The order of the low levels of He₂H₂⁴⁺ (60° rhombus, R = 1.5 bohr)

Two electrons move in the continuum around fixed nuclei: He(1), H(1), He(2) and H(2) go round a rhombus of side R, whose angle at He(1) is 60°, where R = 1.5. In atomic units Ĥ = h₁ + h₂ + 1/r₁₂, with h = −∇²/2 − 2/r_He(1) − 1/r_H(1) − 2/r_He(2) − 1/r_H(2). Energies omit the nuclear repulsion, 1/1.5 + 4·2/1.5 + 4/2.598 ≈ 7.540. The point group is D2h, with He(1) at (1.30, 0, 0), H(1) at (0, 0.75, 0), He(2) at (−1.30, 0, 0) and H(2) at (0, −0.75, 0). Levels are numbered 1¹Ag, 2¹Ag, … in each sector. How much of their order can be proved?

Bounds are rounded outwards (lower ones down, upper ones up). Gaps come from the printed numbers.

The states of h below −0.88 are counted by the eigenvalues above 1 of its Birman–Schwinger kernel. Expanding that in 2024 Sturmians, with a bound on the rest, shows that eigenvalue number 29 is at most 0.986, so there are only 28: 7×ag + 5×b₃u + 5×b₂u + 4×b₁u + 2×b₁g + 2×b₂g + 2×b₃g + au. Gaussian orbitals |i⟩ approximate those, and 2×b₃u + b₂u + 2×ag + b₁g + b₂g + b₃g more allow for correlation. Bounds on their residuals prove h ≥ Σ eᵢ|i⟩⟨i| − 0.88(1 − P), where P projects on all 36. These are the main ones used below, with their radius about the centre of charge, their mean inverse distance from each kind of centre (which shows where they sit) and their e:

orbital | √⟨r²⟩ | ⟨1/r_He(1)⟩ | ⟨1/r_H(1)⟩ | e
1ag | 1.23 | 1.04 | 0.91 | −4.458
1b₃u | 1.45 | 1.27 | 0.69 | −4.030
2ag | 1.47 | 0.98 | 0.91 | −2.906
1b₂u | 1.46 | 0.61 | 1.01 | −2.860
1b₁u | 1.7 | 0.58 | 0.66 | −2.457
3ag | 2.4 | 0.49 | 0.52 | −1.956
1b₁g | 2.1 | 0.57 | 0.56 | −1.913

Without repulsion a configuration has its bare energy, the sum of its e. A state with an electron outside P is only known to lie above −4.458 − 0.88 = −5.338, a ceiling on every bound from these orbitals. Bazley's projection restores part of the repulsion: by Cauchy–Schwarz, 1/r₁₂ is at least the operator that is (Q r₁₂ Q)⁻¹ on a set Q of configurations and 0 elsewhere, so that replacement lowers every level. Here Q holds all 1296 products, and the true Ĥ in the same space gives upper bounds (26 s). Each gap is relative to the level's distance below the one-electron ion at −4.455.

level | leading configuration (uncertified) | its bare energy | lower | upper | gap
1¹Ag | (1ag)² 89% | −4.458 − 4.458 = −8.916 | −8.220 | −8.193 | 0.72%
1³B₃u | 1ag 1b₃u 99% | −4.458 − 4.030 = −8.488 | −8.013 | −8.004 | 0.25%
1¹B₃u | 1ag 1b₃u 94% | −4.458 − 4.030 = −8.488 | −7.523 | −7.446 | 2.6%
2¹Ag | (1b₃u)² 76% | −4.030 − 4.030 = −8.060 | −7.297 | −7.236 | 2.2%
1³Ag | 1ag 2ag 99% | −4.458 − 2.906 = −7.364 | −6.776 | −6.744 | 1.4%
1³B₂u | 1ag 1b₂u 98% | −4.458 − 2.860 = −7.318 | −6.760 | −6.739 | 0.92%
1¹B₂u | 1ag 1b₂u 95% | −4.458 − 2.860 = −7.318 | −6.634 | −6.586 | 2.3%
3¹Ag | 1ag 2ag 83% | −4.458 − 2.906 = −7.364 | −6.533 | −6.403 | 6.7%
2³B₃u | 1b₃u 2ag 98% | −4.030 − 2.906 = −6.936 | −6.399 | −6.374 | 1.3%
1³B₁u | 1ag 1b₁u 98% | −4.458 − 2.457 = −6.915 | −6.397 | −6.375 | 1.1%
1³B₁g | 1b₃u 1b₂u 97% | −4.030 − 2.860 = −6.890 | −6.339 | −6.320 | 1.0%
1¹B₁g | 1b₃u 1b₂u 90% | −4.030 − 2.860 = −6.890 | −6.339 | −6.317 | 1.2%
1¹B₁u | 1ag 1b₁u 94% | −4.458 − 2.457 = −6.915 | −6.324 | −6.281 | 2.4%
2¹B₃u | 1b₃u 2ag 88% | −4.030 − 2.906 = −6.936 | −6.138 | −6.023 | 7.3%
1¹B₂g | 1b₃u 1b₁u 71% | −4.030 − 2.457 = −6.487 | −6.015 | −6.002 | 0.84%
1³B₂g | 1b₃u 1b₁u 83% | −4.030 − 2.457 = −6.487 | −5.999 | −5.983 | 1.0%
2³Ag | 1ag 3ag 97% | −4.458 − 1.956 = −6.414 | −5.996 | −5.983 | 0.85%
4¹Ag | 1ag 3ag 92% | −4.458 − 1.956 = −6.414 | −5.959 | −5.936 | 1.6%
2³B₁g | 1ag 1b₁g 95% | −4.458 − 1.913 = −6.371 | −5.886 | −5.869 | 1.2%

The same calculation puts every other level at −5.831 or above, so exactly 10·1 + 9·3 = 37 states lie lower, counting each level's spin and spatial degeneracy. The proved order is 1¹Ag < 1³B₃u < 1¹B₃u < 2¹Ag < {1³Ag, 1³B₂u} < 1¹B₂u < 3¹Ag < {2³B₃u, 1³B₁u} < {1³B₁g, 1¹B₁g, 1¹B₁u} < 2¹B₃u < 1¹B₂g < {1³B₂g, 2³Ag} < 4¹Ag < 2³B₁g, with overlapping enclosures in braces. Repulsion puts 1¹B₁g below 2¹B₃u, although 1b₃u 1b₂u starts 0.046 above 1b₃u 2ag.

Separate Temple–Lehmann bounds with correlated Gaussians narrow 1¹Ag to [−8.1958272, −8.1958124], 1³B₃u to [−8.00465338, −8.00464955] and 1¹B₃u to [−7.4555265, −7.4555151].

Where one configuration makes up at least half of both a triplet and a singlet of the same symmetry, the best of these enclosures test Hund's rule. The means are those of the pure configuration in each spin:

configuration | levels | ⟨r₁₂⟩ | ⟨1/r₁₂⟩ | singlet − triplet | lower level
1ag 1b₃u | 1³B₃u, 1¹B₃u | 2.26, 1.16 | 0.493, 1.16 | [0.54912305, 0.54913828] | triplet
1ag 2ag | 1³Ag, 3¹Ag | 1.81, 1.65 | 0.629, 0.930 | [0.211, 0.373] | triplet
1ag 1b₂u | 1³B₂u, 1¹B₂u | 1.93, 1.61 | 0.593, 0.804 | [0.105, 0.174] | triplet
1b₃u 2ag | 2³B₃u, 2¹B₃u | 2.19, 1.52 | 0.565, 0.958 | [0.236, 0.376] | triplet
1ag 1b₁u | 1³B₁u, 1¹B₁u | 2.06, 1.83 | 0.562, 0.695 | [0.051, 0.116] | triplet
1b₃u 1b₂u | 1³B₁g, 1¹B₁g | 1.94, 1.92 | 0.589, 0.639 | [−0.019, 0.022] | undecided
1b₃u 1b₁u | 1³B₂g, 1¹B₂g | 2.10, 2.07 | 0.553, 0.607 | [−0.032, −0.003] | singlet
1ag 3ag | 2³Ag, 4¹Ag | 2.55, 2.50 | 0.453, 0.527 | [0.024, 0.060] | triplet